Building the Kantorovich potential of four electrons on 10 sites of a kagome lattice

A finite lattice model has four electrons, at most one per site. Along two unit vectors at 60°, the sites are A (1,0), B (2,0), C (3,0), D (4,0), E (1,1), F (3,1), G (0,2), H (1,2), J (2,2), K (1,3):

  A B C D
   E   F
  G H J
     K

The Coulomb pair energy 60/r is rounded to w = 60, 35, 30, 23, 20, 17 at squared distances r² = 1, 3, 4, 7, 9, 12. The mean occupations are ρ = A 0.55, B 0.15, C 0.35, D 0.55, E 0.2, F 0.55, G 0.25, H 0.25, J 0.6, K 0.55. A plan is a mixture of configurations (lists of occupied sites) with these means, and V is the least mean repulsion of any plan. No quantum state with these occupations has less.

The pair energies are
   B  C  D  E  F  G  H  J  K
A 60 30 20 60 23 35 30 23 20
B    60 30 60 35 30 35 30 23
C       60 35 60 23 30 35 23
D          23 60 17 23 30 20
E             30 60 60 35 30
F                23 35 60 30
G                   60 30 35
H                      60 60
J                         60

Given any potential u on the sites, call a configuration's repulsion minus its sum of u its net energy. If c is the lowest of the 210 net energies, averaging gives V ≥ c + Σ u_i ρ_i. Start from u = 0. The lowest configuration is ADGK, so V ≥ c = 20 + 35 + 20 + 17 + 20 + 35 = 147.

If every lowest configuration has at most k electrons in a set S, but ρ(S) > k, raising u on S by δ gains δ(ρ(S) − k), until a fuller configuration ties. Each step scans many sets for an S with a large gain. It lists the configurations that are lowest, then one that ties with them soonest and its present net energy.
1. S = CEFHJK has ρ = 2.5 but gets 1 from ADGK. ACGK has 2 there, at 166, so δ = 19. Now u = (0, 0, 19, 0, 19, 19, 0, 19, 19, 19), c = 128, V ≥ 175.5.
2. S = BDFHJ has ρ = 2.1 but gets at most 1 from ACGK, ADGK, AFGK. ADFK has 2 there, at 173 − 19 − 19 = 135, so δ = 7. Now u = (0, 7, 19, 7, 19, 26, 0, 26, 26, 19), c = 121, V ≥ 183.2.
3. S = FJ has ρ = 1.15 but gets at most 1 from ADFK, ADGK, ADHK, ADJK, AFGK. AFGJ has 2 there, at 194 − 26 − 26 = 142, so δ = 21. Now u = (0, 7, 19, 7, 19, 47, 0, 26, 47, 19), c = 100, V ≥ 186.35.
4. S = BCDFHJ has ρ = 2.45 but gets at most 2 from ADFK, ADJK, AFGJ, AFGK. ADHJ has 3 there, at 186 − 7 − 26 − 47 = 106, so δ = 6. Now u = (0, 13, 25, 13, 19, 53, 0, 32, 53, 19), c = 88, V ≥ 189.05.
5. S = CDFGHJK has ρ = 3.1 but gets 3 from ADFK, ADHJ, ADJK, AFGJ, BDGJ. CFGK has 4 there, at 194 − 25 − 53 − 19 = 97, so δ = 9. Now u = (0, 13, 34, 22, 19, 62, 9, 41, 62, 28), c = 61, V ≥ 189.95.
6. S = CEJ has ρ = 1.15 but gets at most 1 from ADFK, ADHJ, ADJK, AFGJ, BDGJ, CFGK. CFGJ has 2 there, at 231 − 34 − 62 − 9 − 62 = 64, so δ = 3. Now u = (0, 13, 37, 22, 22, 62, 9, 41, 65, 28), c = 58, V ≥ 190.4.
7. S = ABCDEF has ρ = 2.35 but gets 2 from ADHJ, ADJK, AFGJ, BDGJ, CFGJ, CFGK. ACFK has 3 there, at 186 − 37 − 62 − 28 = 59, so δ = 1. Now u = (1, 14, 38, 23, 23, 63, 9, 41, 65, 28), c = 56, V ≥ 190.75.
8. S = BFHJK has ρ = 2.1 but gets 2 from ACFK, ADHJ, ADJK, AFGJ, BDGJ, CEFK, CFGJ, CFGK, DEFK. BFGJ has 3 there, at 208 − 14 − 63 − 9 − 65 = 57, so δ = 1. Now u = (1, 15, 38, 23, 23, 64, 9, 42, 66, 29), c = 54, V ≥ 190.85.

The lowest configurations can now be mixed into ρ, and such a plan attains the bound:
probability | configuration | repulsion | sum of u
0.25 | ADHJ | 20 + 30 + 23 + 23 + 30 + 60 = 186 | 132
0.15 | ACFK | 30 + 23 + 20 + 60 + 23 + 30 = 186 | 132
0.15 | ADJK | 20 + 23 + 20 + 30 + 20 + 60 = 173 | 119
0.1 | BFGJ | 35 + 30 + 30 + 23 + 60 + 30 = 208 | 154
0.1 | CEFK | 35 + 60 + 23 + 30 + 30 + 30 = 208 | 154
0.1 | DEFK | 23 + 60 + 20 + 30 + 30 + 30 = 193 | 139
0.05 | BDGJ | 30 + 30 + 30 + 17 + 30 + 30 = 167 | 113
0.05 | CFGJ | 60 + 23 + 35 + 23 + 60 + 30 = 231 | 177
0.05 | CFGK | 60 + 23 + 23 + 23 + 30 + 35 = 194 | 140
Hence V = 0.25·186 + 0.15·186 + 0.15·173 + 0.1·208 + 0.1·208 + 0.1·193 + 0.05·167 + 0.05·231 + 0.05·194 = 190.85, which is 67.27 below the mean field, Σ_{i<j} w_ij ρ_i ρ_j ≈ 258.12. Relative to that 67.27, the gap was 65% initially, 11% after step 2, 2.7% after step 4, 0.67% after step 6 and 0.15% after step 7.